Certified bond orders and spin densities of the anion of s-indacene in the Pariser–Parr–Pople model

The neutral parent is C₁₂H₈, with the SMILES C1=CC2=CC3=CC=CC3=CC2=C1. Its 12 carbons, numbered in that order, have one π orbital each, and the 14 bonds are 1–2–…–12, 1–12, 3–11 and 5–9. The Hamiltonian is H = −Σ tᵢⱼhᵢⱼ + U Σ nᵢ↑nᵢ↓ + Σ Vᵢⱼ(nᵢ − 1)(nⱼ − 1), where hᵢⱼ = Σσ (c†ᵢσ cⱼσ + h.c.) hops along a bond. The hopping tᵢⱼ is 2.2 eV on 3–11 and 5–9, and 2.4 eV on the other bonds, with U = 11.26 eV. The geometry is idealized as flat, with bonds of 1.4 Å and regular rings. The last sum has each pair of atoms once. At r Å apart, Vᵢⱼ is Ohno's form U/√(1 + (Ur/14.4)²) rounded to 0.01 eV, which at the shortest distances gives 7.59 eV at 1.40 Å, 5.54 eV at 2.265 Å and 5.25 eV at 2.425 Å.

Consider the lowest state of this finite lattice model with 13 π electrons and total spin S = Sᶻ = 1/2, or the equal mixture if there are several. We bound its expectation values of 12 local operators X, such as h₁₂, Sᶻ₂, n₄↑n₄↓ and S₁·S₂. A bond's order is ⟨hᵢⱼ⟩/2.

Bounds are rounded outwards (lower ones down, upper ones up, after a tiny safety margin that can shift even round values). Ratios and percentages come from the printed numbers.

The Hückel levels are −5.745, −4.723, −3.200, −2.710, −1.540, −1.376, 0, 2.005, 3.740, 3.899, 4.250 and 5.400 eV, so 13 free electrons leave an open shell, with one in the orbital at 0 eV. Atom by atom, the frontier orbital is (0, 0.41, 0, −0.41, 0, 0.41, 0, −0.41, 0, 0.41, 0, −0.41) at 0 eV. A Lanczos vector of spin 1/2 over 731,808 determinants shows that the lowest doublet has ⟨H⟩ ≤ −19.4950 eV, against −18.0018 eV for the best determinant found, a correlation energy of 1.4932 eV. So that doublet's ⟨X⟩ lies between the least and greatest values over all moments that obey its ceiling on ⟨H⟩, make ⟨A†B⟩ a positive semidefinite matrix, and have ⟨A†Z⟩ = 0 for Z = Σnᵢ − 13 and the total Sᶻ − 1/2 and S⁺. They are also invariant under the four permutations of the atoms that preserve H. A and B run over 1, cᵢσ, nᵢ, nᵢ↑nᵢ↓, cᵢ↑cᵢ↓ and the spins Sᵢ and the families below, together with adjoints, spin-rotated images and i ↔ j.

level | added | moments | ⟨H⟩ ≥ | room under the ceiling | room/correlation energy | seconds for all X
1 | nᵢ↓cᵢ↑ on the 12 atoms | 371 | −24.9675 | 5.4725 | 366% | 6.1
2 | c†ᵢσ cⱼσ′ and cᵢσ cⱼσ′ on the 14 bonds | 1133 | −21.9791 | 2.4841 | 166% | 98
3 | Sᶻᵢcⱼ↑ + S⁻ᵢcⱼ↓ on the 14 bonds | 1575 | −21.4814 | 1.9864 | 133% | 160
4 | stationarity conditions, ⟨[H, A†B]⟩ = 0, true of any eigenstate, for A and B of the form cᵢ↑ or nᵢ↓cᵢ↑ | 1689 | −21.4797 | 1.9847 | 133% | 210

Each end of each interval on ⟨X⟩ has its own verified certificate.

X | free electrons | level 1 | level 2 | level 3 | level 4 | symmetry-averaged trial state
h₁₂ | 1.313 | [0.41, 1.42] | [0.74, 1.42] | [0.833, 1.410] | [0.838, 1.406] | 1.264
h₂₃ | 1.099 | [0.07, 1.77] | [0.48, 1.58] | [0.536, 1.526] | [0.545, 1.518] | 1.056
h₃₄ | 1.198 | [0.26, 1.42] | [0.55, 1.41] | [0.640, 1.395] | [0.654, 1.392] | 1.161
h₃,₁₁ | 0.894 | [−0.48, 1.79] | [0.11, 1.54] | [0.163, 1.459] | [0.170, 1.453] | 0.856
h₁₂ − h₃,₁₁ | 0.419 | [−0.74, 1.75] | [−0.37, 1.15] | [−0.273, 1.084] | [−0.265, 1.068] | 0.408
Sᶻ₁ | 0.000 | [−0.25, 0.35] | [−0.21, 0.32] | [−0.192, 0.294] | [−0.154, 0.241] | −0.034
Sᶻ₂ | 0.083 | [−0.23, 0.29] | [−0.15, 0.25] | [−0.139, 0.243] | [−0.105, 0.216] | 0.111
Sᶻ₃ | 0.000 | [−0.23, 0.27] | [−0.15, 0.22] | [−0.143, 0.199] | [−0.111, 0.161] | −0.024
n₃↑n₃↓ | 0.308 | [0.00, 0.61] | [0.04, 0.47] | [0.071, 0.451] | [0.098, 0.395] | 0.265
n₄↑n₄↓ | 0.217 | [−0.01, 0.78] | [0.00, 0.61] | [0.006, 0.554] | [0.026, 0.465] | 0.185
S₁·S₂ | −0.162 | [−0.68, 0.68] | [−0.46, 0.00] | [−0.398, −0.035] | [−0.395, −0.036] | −0.218
S₃·S₁₁ | −0.075 | [−0.66, 0.66] | [−0.45, 0.22] | [−0.365, 0.107] | [−0.365, 0.107] | −0.085

No level proves that bond 1–2 has a higher order than 3–11, that the interaction lowers ⟨n₄↑n₄↓⟩, that the interaction lowers ⟨S₁·S₂⟩ or that the spin density on atom 1 is negative, as in the trial state. Subtracting level 4's intervals of h₁₂ and h₃,₁₁ would give [−0.615, 1.236], 1.39 times as wide as bounding the difference itself. Stationarity narrows the intervals by 0% for S₃·S₁₁ up to 22% for n₃↑n₃↓.

A worse trial state raises the ceiling. At level 3 the interval for h₃,₁₁ then grows like this:

ceiling raised by | room | interval | width/√room
0 | 1.9864 | [0.163, 1.459] | 0.92
2 | 3.9864 | [−0.247, 1.657] | 0.95
6 | 7.9864 | [−0.815, 1.875] | 0.95
30 | 31.9864 | [−1.996, 2.001] | 0.71

From the first row to the third, the width goes as the room to the power 0.52, near the ½ expected if the least energy at fixed ⟨X⟩ is quadratic in ⟨X⟩.